Exactly solvable pieces for the spin-1 Heisenberg model on the stacked kagome lattice, J = (1, 3/4)

Spins 1 sit on the infinite stacked kagome lattice (identical layers directly above each other). Its 3D cell has three sites (A1 to A3), and A2(0,1,0) is A2 shifted by (0,1,0) cells. Each cell's nine bonds form two symmetry classes:
class 1, J₁ = 1: A1–A2, A1–A2(0,1,0), A1–A3, A1–A3(−1,1,0), A2–A3, A2–A3(−1,0,0) (in a layer, making sheets)
class 2, J₂ = 3/4: A1–A1(0,0,1), A2–A2(0,0,1), A3–A3(0,0,1) (between layers, making chains)
H = Σ J Sᵢ·Sⱼ counts each bond once, with ħ = 1. Bound the ground-state energy per site, e.

Decimal bounds are rounded outwards (lower ones down, upper ones up). Gaps and percentages come from the printed numbers.

Let cₖ be the mean of ⟨S·S⟩ over class k. The classes have 2 and 1 bonds per site, so e = 2c₁ + (3/4)c₂. An operator inequality on a small piece, averaged over its symmetry copies, constrains c₁ and c₂ in any state. Minimizing e under such constraints gives a lower bound. A piece's sites are numbered as listed, and a sum of spins shares its letter with its quantum number.

Single bonds allow −2 ≤ c₁, c₂ ≤ 1, so e ≥ −11/2, with the optimum c = (−2, −2).

Stars.
(a) On the four-arm star {A1, A2, A3, A2(0,1,0), A3(−1,1,0)}, K = S₂+S₃+S₄+S₅ and T = S₁+K give S₁·K = (1/2)T(T+1) − (1/2)K(K+1) − 1, with minimum −5 at (K, T) = (4, 3) (next −4 at (3, 2), then −3 at (2, 1)). Its four bonds of class 1 give 4c₁ ≥ −5, which the last optimum's −8 violates.
(b) On the six-arm star {A1, A2, A3, A1(0,0,1), A1(0,0,−1), A2(0,1,0), A3(−1,1,0)}, K = S₂+…+S₇ and T = S₁+K give S₁·K = (1/2)T(T+1) − (1/2)K(K+1) − 1, with minimum −7 at (K, T) = (6, 5) (next −6 at (5, 4), then −5 at (4, 3)). Its bonds 1–2, 1–3, 1–6, 1–7 (class 1) and 1–4, 1–5 (class 2) give 4c₁ + 2c₂ ≥ −7, which the last optimum's −12 violates.
By (a) and (b), e = (1/8)(4c₁) + (3/8)(4c₁ + 2c₂) ≥ −5/8 − 21/8 = −13/4, now at c = (−5/4, −1).

Simplices.
(c) On the triangle {A1, A2, A3}, T = S₁+S₂+S₃ gives S₁·S₂ + S₁·S₃ + S₂·S₃ = (1/2)T(T+1) − 3, with minimum −3 at T = 0 (next −2 at 1, then 0 at 2). Its three bonds of class 1 give 3c₁ ≥ −3, which the last optimum's −15/4 violates.
By (b) and (c), e = (3/8)(4c₁ + 2c₂) + (1/6)(3c₁) ≥ −21/8 − 1/2 = −25/8, now at c = (−1, −3/2).

Complete multipartite pieces gain nothing, as c = (−1, −3/2) still satisfies the one inequality kept for these pieces: 2c₁ + 2c₂ ≥ −6, from equal weights on the square {A1, A2(0,0,1), A2, A1(0,0,1)} (opposite corners first).

Pieces with weighted inner bonds.
(d) On the bow tie {A1, A2, A3, A2(0,1,0), A3(−1,1,0)}, K = S₂+S₃, L = S₄+S₅, M = K+L and T = S₁+M give 2S₁·M + S₄·S₅ + S₂·S₃ = T(T+1) − M(M+1) + (1/2)L(L+1) + (1/2)K(K+1) − 6, with minimum −8 at (K, L, M, T) = (1, 1, 2, 1), (1, 2, 3, 2) and (2, 2, 4, 3) (next −7 at (0, 1, 1, 0) and (0, 2, 2, 1)), up to swapping like groups of sites. Its six bonds of class 1, counted with their weights, give 10c₁ ≥ −8, which the last optimum's −10 violates.
(e) On the 7-site piece {A1, A1(0,0,1), A1(0,0,−1), A2, A3, A2(0,1,0), A3(−1,1,0)}, K = S₄+S₅, L = S₆+S₇, M = S₂+S₃+K+L and T = S₁+M give 2S₁·M + S₆·S₇ + S₄·S₅ = T(T+1) − M(M+1) + (1/2)L(L+1) + (1/2)K(K+1) − 6, with minimum −12 at (K, L, M, T) = (1, 1, 4, 3), (1, 2, 5, 4) and (2, 2, 6, 5) (next −11 at (0, 1, 3, 2) and (0, 2, 4, 3)), up to swapping like groups of sites. Its bonds 1–4, 1–5, 1–6, 1–7, 4–5, 6–7 (class 1) and 1–2, 1–3 (class 2), counted with their weights, give 10c₁ + 4c₂ ≥ −12, which the last optimum's −16 violates.
By (d) and (e), e = (1/80)(10c₁) + (3/16)(10c₁ + 4c₂) ≥ −1/10 − 9/4 = −47/20, now at c = (−4/5, −1).

Trial states give upper bounds.
Point the spins in a plane, with A1 at 0°, A2 at 120°, A3 at 240°, and turn them by 0°, 0° and 180° per cell along the three axes. Then c₁ = cos 120° and c₂ = cos 180°, so e ≤ −7/4 = −1.75.
Put A3 down and A1 and A2 up, reversing with each step along the third axis. Then 4 of 6 and 3 of 3 bonds are antiparallel, so c = (−1/3, −1) and e ≤ −17/12 < −1.4166.
On each antiparallel bond, with i up and j down, now apply exp(−2iθ SˣᵢSʸⱼ), and write s = sin θ, u = cos θ. These gates commute, and a partner of spin S shortens a site's mean spin by u^(2S). Summing 2S over a site's partners gives m = 8 (A1, A2) and 12 (A3). With g = uᵐ⁻¹, a gated bond's ⟨S·S⟩ is multiplied by gᵢgⱼ + s(gᵢ + gⱼ), and any other's by u^(2S) for each partner that its ends don't share:
  c₁ = (1/3)u¹² − (2/3)u¹⁸ − (2/3)su⁷ − (2/3)su¹¹
  c₂ = −(2/3)u¹⁴ − (1/3)u²² − (4/3)su⁷ − (2/3)su¹¹
At s = 0.13, c ≈ (−0.4315, −1.1102) and e ≤ −1.6956.

Each row keeps the pieces above it, except in the last column. Gaps run from the exact fractions above to the −7/4 of the coplanar state, relative to its magnitude.
pieces added | inequalities kept for these pieces (the strongest for each left side) | e ≥ | gap | e ≥ from these and single bonds
single bonds | 4 | −5.5000 | 214% | −5.5000
stars | 6 | −3.2500 | 86% | −3.2500
simplices | 1 | −3.1250 | 79% | −3.5000
complete multipartite pieces | 1 | −3.1250 | 79% | −4.7500
pieces with weighted inner bonds | 14 | −2.3500 | 34% | −2.3500
The last column also rests on:
  for simplices, e = (3/4)c₂ + (2/3)(3c₁) ≥ −3/2 − 2 = −7/2
  for complete multipartite pieces, e = (5/4)c₁ + (3/8)(2c₁ + 2c₂) ≥ −5/2 − 9/4 = −19/4
Of the inequalities kept in all rows together, 16 aren't printed above, as no bound in the table needs them.

So −2.3500 ≤ e ≤ −1.7500. The coplanar state, with c = (−1/2, −1), leaves slack 3 in (d) and 3 in (e). Multiplied by 1/80 and 3/16, that is 6% and 94% of the gap of 3/5. With e ≤ −7/4, single bonds and the lettered inequalities force −0.800 ≤ c₁ ≤ −0.125; c₂ ≤ −0.200.

Varying J₂ alone also uses:
  2c₂ ≥ −3, from equal weights on the two-arm star {A1, A1(0,0,1), A1(0,0,−1)}
The bound is then a broken line:
J₂ | optimal c | e ≥
0 to 4/5 | (−4/5, −1) | −8/5 − J₂
4/5 to 2 | (−3/5, −3/2) | −6/5 − (3/2)J₂